Casimir bounds for spins 1 on a tube of 3 stacked squares

All 12 sites have spin s = 1. H = Σ J Sᵢ·Sⱼ over 20 bonds:
J = 1 on 1–2, 1–4, 1–5, 2–3, 2–6, 3–4, 3–7, 4–8, 5–6, 5–8, 5–9, 6–7, 6–10, 7–8, 7–11, 8–12, 9–10, 9–12, 10–11, 11–12
Bound E₀, the lowest of its 531,441 energies, by splitting H into solvable pieces.

Bounds are rounded outwards (lower ones down, upper ones up). Gaps, the slack and its shares come from the printed numbers.

If H is a sum of pieces, E₀ is at least the sum of their lowest eigenvalues. S(A) sums the spins on the sites A, so S(A)² = Σ s(s+1) + 2Σ Sᵢ·Sⱼ. Two such spins of sizes a and b, coupled to c (written a ⊗ b → c), have S(A)·S(B) = [c(c+1) − a(a+1) − b(b+1)]/2. Images are under the 16 symmetries generated by (2 4)(6 8)(10 12), (1 2)(3 4)(5 6)(7 8)(9 10)(11 12) and (1 9)(2 10)(3 11)(4 12).

Minimizing each bond, E₀ ≥ −20×1×(1 + 1) = −40. That would need S₅·S(1,6,8,9) = −4×2 = −8, below its minimum −5.

A star is a site with some of its neighbours. A linear program shares the couplings among stars:
  0.5 S₅·S(1,6,8,9) ≥ −0.5×1×(4 + 1) = −2.5; likewise S₆·S(2,5,7,10), S₇·S(3,6,8,11) and S₈·S(4,5,7,12)
  0.5 S₁·S(2,4,5) ≥ −0.5×1×(3 + 1) = −2 [8 images]
Pairs in several pieces get their full J: 2×0.5 = 1 on 1–2, 1–5, 5–6 (and pairs equivalent by symmetry). So E₀ ≥ −4×2.5 − 8×2 = −26. Bicliques such as S(1,3)·S(2,4) gain nothing.

Any state's mean energy bounds E₀ from above. A collinear state with 2, 4, 5, 7, 10, 12 down satisfies every bond and gives −20×1 = −20. In a coupled state Sᵢ acts as gᵢS(A) (projection theorem), with g = 1 at first. Joining A to B adds the energy K times the product S(A)·S(B), where K = Σ J gᵢgⱼ over the bonds between them:
  Align S(2,4,5) to 3: g = 1/3.
  Align S(8,9,11) to 3: g = 1/3.
  S(8,9,11) with S₁₂, 3 ⊗ 1 → 2: product (6 − 12 − 2)/2 = −4, K = 3×1×(1/3) = 1, energy −4; g scales by (12 − 4)/6 = 4/3 and −1/3.
  S₁ with S(2,4,5), 1 ⊗ 3 → 2: product (6 − 2 − 12)/2 = −4, K = 3×1×(1/3) = 1, energy −4; g scales by (2 − 4)/6 = −1/3 and 4/3.
  S₆ with S(8,9,11,12), 1 ⊗ 2 → 3: product (12 − 2 − 6)/2 = 2, K = 0, energy 0; g scales by (2 + 2)/12 = 1/3 and 2/3.
  S(1,2,4,5) with S₇, 2 ⊗ 1 → 3: product (12 − 6 − 2)/2 = 2, K = 0, energy 0; g scales by (6 + 2)/12 = 2/3 and 1/3.
  S(1,2,4,5,7) with S₃, 3 ⊗ 1 → 2: product (6 − 12 − 2)/2 = −4, K = 2×1×(8/27) + 1×(1/3) = 25/27, energy −100/27; g scales by (12 − 4)/6 = 4/3 and −1/3.
  S(1…5,7) with S₁₀, 2 ⊗ 1 → 3: product (12 − 6 − 2)/2 = 2, K = 0, energy 0; g scales by (6 + 2)/12 = 2/3 and 1/3.
  S(1…5,7,10) with S(6,8,9,11,12), 3 ⊗ 3 → 0: product (0 − 12 − 12)/2 = −12, K = 2×1×(64/243)×(1/3) + 3×1×(64/243)×(8/27) + 3×1×(8/27)×(1/3) + 2×1×(8/27)×(8/27) + 1×(1/3)×(1/3) = 2171/2187, energy −8684/729.
So E₀ ≤ −2×4 − 100/27 − 8684/729 < −23.615, with S = 0.

method | certified E₀ | relative gap to −24.908
20 bonds | ≥ −40.000 | 61%
+ 76 stars | ≥ −26.000 | 4.4%
+ 11 bicliques | ≥ −26.000 | 4.4%
+ mixtures of S(A)², S(B)², S(A)·S(B) on pairs, ≤ 6 connected sites, stars or bicliques (<0.1 s) | ≥ −26.000 | 4.4%
SDP, ⟨O†O⟩ ≥ 0 for O linear in the spins (10 moments, <0.1 s) | ≥ −40.001 | 61%
SDP, O quadratic (204 moments, 0.3 s) | ≥ −25.049 | 0.57%
collinear | ≤ −20.000 | 20%
coupled | ≤ −23.615 | 5.2%
matrix-product state (80 multiplets kept, S = 0, 1 s) | ≤ −24.908 | 0

Uncertified ⟨Sᵢ·Sⱼ⟩, averaged over images, in the matrix-product state (coupled state in brackets): −1.312 (−1.259) on 1–2, −1.210 (−1.164) on 1–5, −1.184 (−1.057) on 5–6. The last split's slack, −24.908 + 26 = 1.092, divides among its pieces by how far their means in that state (from unrounded correlations) exceed their minima:
piece | mean | minimum | share with images
0.5 S₁·S(2,4,5) | −1.917 | −2 | 61%
0.5 S₅·S(1,6,8,9) | −2.393 | −2.5 | 39%